Handy–Bessis bounds for the well 2x⁴ − 0.1x³

A particle on the whole line has H = ½p² + V, with V = 2x⁴ − 0.1x³ and ħ = m = 1. Bound the lowest level, E₀.

Bounds, including derived ones, are rounded outwards (lower ones down, upper ones up). Widths come from the printed numbers.

The lowest state has no node, so μₜ = ∫xᵗψ dx are the moments of a positive measure. For a test function h, (H − E)h = R with
  R = −0.5h″ + (2x⁴ − 0.1x³ − E)h.
At E = E₀, ∫Rψ dx = 0. Taking h = xᵗ gives
  2μₜ₊₄ − 0.1μₜ₊₃ − Eμₜ − 0.5t(t − 1)μₜ₋₂ = 0
With μ₀ = 1, in terms of E, μ₁, μ₂ and μ₃,
  μ₄ = 0.5E + 0.05μ₃
  μ₅ = (10E + 200Eμ₁ + μ₃)/400
  μ₆ = (4000 + 10E + 200Eμ₁ + 4000Eμ₂ + μ₃)/8000
  μ₇ = (4000 + 10E + 240000μ₁ + 200Eμ₁ + 4000Eμ₂ + μ₃ + 80000Eμ₃)/160000

Their Hankel matrix must be positive. For instance,
  μ₂μ₄ − μ₃² = 0.5Eμ₂ + 0.05μ₂μ₃ − μ₃² ≥ 0
  μ₄μ₆ − μ₅² = (200E − 10E²μ₁ + 200E²μ₂ + 20μ₃ − 200E²μ₁² − Eμ₁μ₃ + 20Eμ₂μ₃)/800 ≥ 0
Where that fails, some h has R > 0, which the integral above forbids at E₀. At E = 0.7,
  h = x⁴ − 4.3x² + 5.72
  h″ = 12x² − 8.6
  R = 2x⁸ − 0.1x⁷ − 8.6x⁶ + 0.43x⁵ + 10.74x⁴ − 0.572x³ − 2.99x² + 0.296
R is positive, with minimum 0.018 at x ≈ 0.443. As h > 0 too, the local energy E + R/h exceeds E, and E₀ > 0.7 (Barta).
At E = 0.97,
  h = x⁶ − 10x⁴ + 33x² − 34.2
  h″ = 30x⁴ − 120x² + 66
  R = 2x¹⁰ − 0.1x⁹ − 20x⁸ + x⁷ + 65.03x⁶ − 3.3x⁵ − 73.7x⁴ + 3.42x³ + 27.99x² + 0.174
R is positive, with minimum 0.096 at x ≈ −0.930. Here h changes sign at x ≈ ±1.43. Kept only where h < 0, so that hR < 0, the test function is a trial state of energy below E, so E₀ < 0.97.
The table has the best bounds found as more moments are used, each with an exactly checked h. Diagonalization guides the search for E. The interval's width is relative to the first excitation energy, E₁ − E₀ ≈ 2.17.

moments up to | matrix size | E₀ | width | seconds
x⁴ | 3 | ≥ −0.1 | — | 0.02
x⁶ | 4 | ≥ −0.1 | — | 0.02
x⁸ | 5 | ≥ 0.72 | — | 0.02
x¹⁰ | 6 | [0.72, 0.94] | 0.10 | 0.03
x¹² | 7 | [0.74, 0.92] | 0.083 | 0.03
x¹⁴ | 8 | [0.816, 0.92] | 0.048 | 0.03
x¹⁶ | 9 | [0.816, 0.8462] | 0.014 | 0.05
x²⁰ | 11 | [0.8401, 0.8425] | 0.0011 | 0.07
x²⁴ | 13 | [0.84106, 0.84165] | 2.7×10⁻⁴ | 0.08
x²⁸ | 15 | [0.841170, 0.841197] | 1.2×10⁻⁵ | 0.1
x³² | 17 | [0.841175, 0.8411843] | 4.3×10⁻⁶ | 0.2
x⁴⁰ | 21 | [0.84118209, 0.84118221] | 5.5×10⁻⁸ | 0.4

Any positive factor may multiply both the measure and the test function, which changes the recursion. With moments up to x¹⁰, and factors scaled to the diagonalized state's size:

factor | E₀ | width
exp(−0.4x²) | [0.77, 1.01] | 0.11
exp(−x²) | [0.825, 0.879] | 0.025
exp(−3x²) | [−3.1, 1.08] | 1.9

With the factor exp(−x²),
  R = −0.5h″ + 2xh′ + (2x⁴ − 0.1x³ − 2x² + 1 − E)h
  2μₜ₊₄ − 0.1μₜ₊₃ − 2μₜ₊₂ + [(2t + 1) − E]μₜ − 0.5t(t − 1)μₜ₋₂ = 0
At E = 0.82,
  h = x⁶ − 0.2x⁵ − 6x⁴ + 0.4x³ + 4.3x² + 0.5x + 24
  h′ = 6x⁵ − x⁴ − 24x³ + 1.2x² + 8.6x + 0.5
  h″ = 30x⁴ − 4x³ − 72x² + 2.4x + 8.6
  R = 2x¹⁰ − 0.5x⁹ − 13.98x⁸ + 1.8x⁷ + 32.74x⁶ − 2.266x⁵ − 24.73x⁴ + 1.072x³ + 5.974x² − 0.11x + 0.02
R is positive, with minimum 0.019 at x ≈ 0.00919. Also h > 0, so E₀ > 0.82.
At E = 0.9,
  h = x⁴ − 0.5x² − 0.2x − 4.4
  h′ = 4x³ − x − 0.2
  h″ = 12x² − 1
  R = 2x⁸ − 0.1x⁷ − 3x⁶ − 0.35x⁵ + 0.32x⁴ + 0.84x³ + 0.75x² − 0.42x + 0.06
R is positive, with minimum 0.013 at x ≈ 0.207. Here h changes sign at x ≈ −1.51 and 1.56, so E₀ < 0.9.

moments up to | E₀ with this factor | width | seconds
x⁴ | ≥ 0.46 | — | 0.01
x⁶ | [0.62, 1.27] | 0.30 | 0.02
x⁸ | [0.62, 0.880] | 0.12 | 0.02
x¹⁰ | [0.825, 0.879] | 0.025 | 0.03
x¹² | [0.835, 0.857] | 0.010 | 0.03
x¹⁴ | [0.835, 0.8418] | 0.0031 | 0.04
x¹⁶ | [0.84077, 0.8417] | 4.3×10⁻⁴ | 0.04
x²⁰ | [0.84106, 0.841193] | 6.1×10⁻⁵ | 0.06
x²⁴ | [0.8411796, 0.841189] | 4.3×10⁻⁶ | 0.09
x²⁸ | [0.84118199, 0.84118236] | 1.7×10⁻⁷ | 0.1

Together, these bounds put E₀ in [0.84118209, 0.84118221]. E₀ is concave in the coefficient of x⁴ in V, with slope ⟨x⁴⟩. The same method gives E₀ ≥ 0.8120729 at 1.8 and E₀ ≥ 0.8684003 at 2.2. The chords to E₀ ≤ 0.84118221 at 2 put ⟨x⁴⟩ in [0.1360, 0.1456], and diagonalization gives 0.1406.

Perturbation theory about the oscillator 2x², whose lowest state is exp(−x²), multiplies that state by 1 + h₁ + h₂ + …, with
  h₁ = (3x + 15x² + 2x³ − 30x⁴)/120
  h₂ = (−1440x + 9099x² − 840x³ + 6366x⁴ − 1056x⁵ + 1216x⁶ − 480x⁷ + 3600x⁸)/115200
Its partial sums, of the terms as rounded, compare with the best bounds on E₀ as follows.

order | energy term | sum | (sum − nearer bound)/(E₁ − E₀)
0 and 1 | 0.875 | 0.8750 | 0.016
2 | −1011/12800 ≈ −0.0790 | 0.7960 | −0.021
3 | 7383/51200 ≈ 0.1442 | 0.9402 | 0.046
4 | ≈ −0.3884 | 0.5518 | −0.13
5 | ≈ 1.3461 | 1.8979 | 0.49
6 | ≈ −5.6819 | −3.7840 | −2.1

Let E* be the lowest level for V = 2x⁴ − 0.05x³. With test functions exp(−x²) h,
  R = −0.5h″ + 2xh′ + (2x⁴ − 0.05x³ − 2x² + 1 − E)h
  2μₜ₊₄ − 0.05μₜ₊₃ − 2μₜ₊₂ + [(2t + 1) − E]μₜ − 0.5t(t − 1)μₜ₋₂ = 0
  μ₄ = −0.5 + 0.5E + μ₂ + 0.025μ₃
  μ₅ = (−20 + 20E − 2400μ₁ + 800Eμ₁ + 40μ₂ + 1601μ₃)/1600
  μ₆ = (−20 + 32020E − 2400μ₁ + 800Eμ₁ − 95960μ₂ + 32000Eμ₂ + 3201μ₃)/64000
At E = 0.82,
  h = x⁶ − 6x⁴ + 4.2x² + 0.4x + 23.7
  h′ = 6x⁵ − 24x³ + 8.4x + 0.4
  h″ = 30x⁴ − 72x² + 8.4
  R = 2x¹⁰ − 0.05x⁹ − 14x⁸ + 0.3x⁷ + 32.58x⁶ + 0.59x⁵ − 25.1x⁴ − 1.985x³ + 6.156x² + 0.872x + 0.066
R is positive, with minimum 0.035 at x ≈ −0.0713. Also h > 0, so E* > 0.82.
At E = 0.9,
  h = x⁴ − 0.5x² − 0.1x − 4.4
  h′ = 4x³ − x − 0.1
  h″ = 12x² − 1
  R = 2x⁸ − 0.05x⁷ − 3x⁶ − 0.175x⁵ + 0.305x⁴ + 0.42x³ + 0.75x² − 0.21x + 0.06
R is positive, with minimum 0.046 at x ≈ 0.126. Here h changes sign at x ≈ −1.53 and 1.55, so E* < 0.9.
Moments up to x²⁸ put E* in [0.84150290, 0.84150326], and E* − E₀ in [0.00032069, 0.00032117].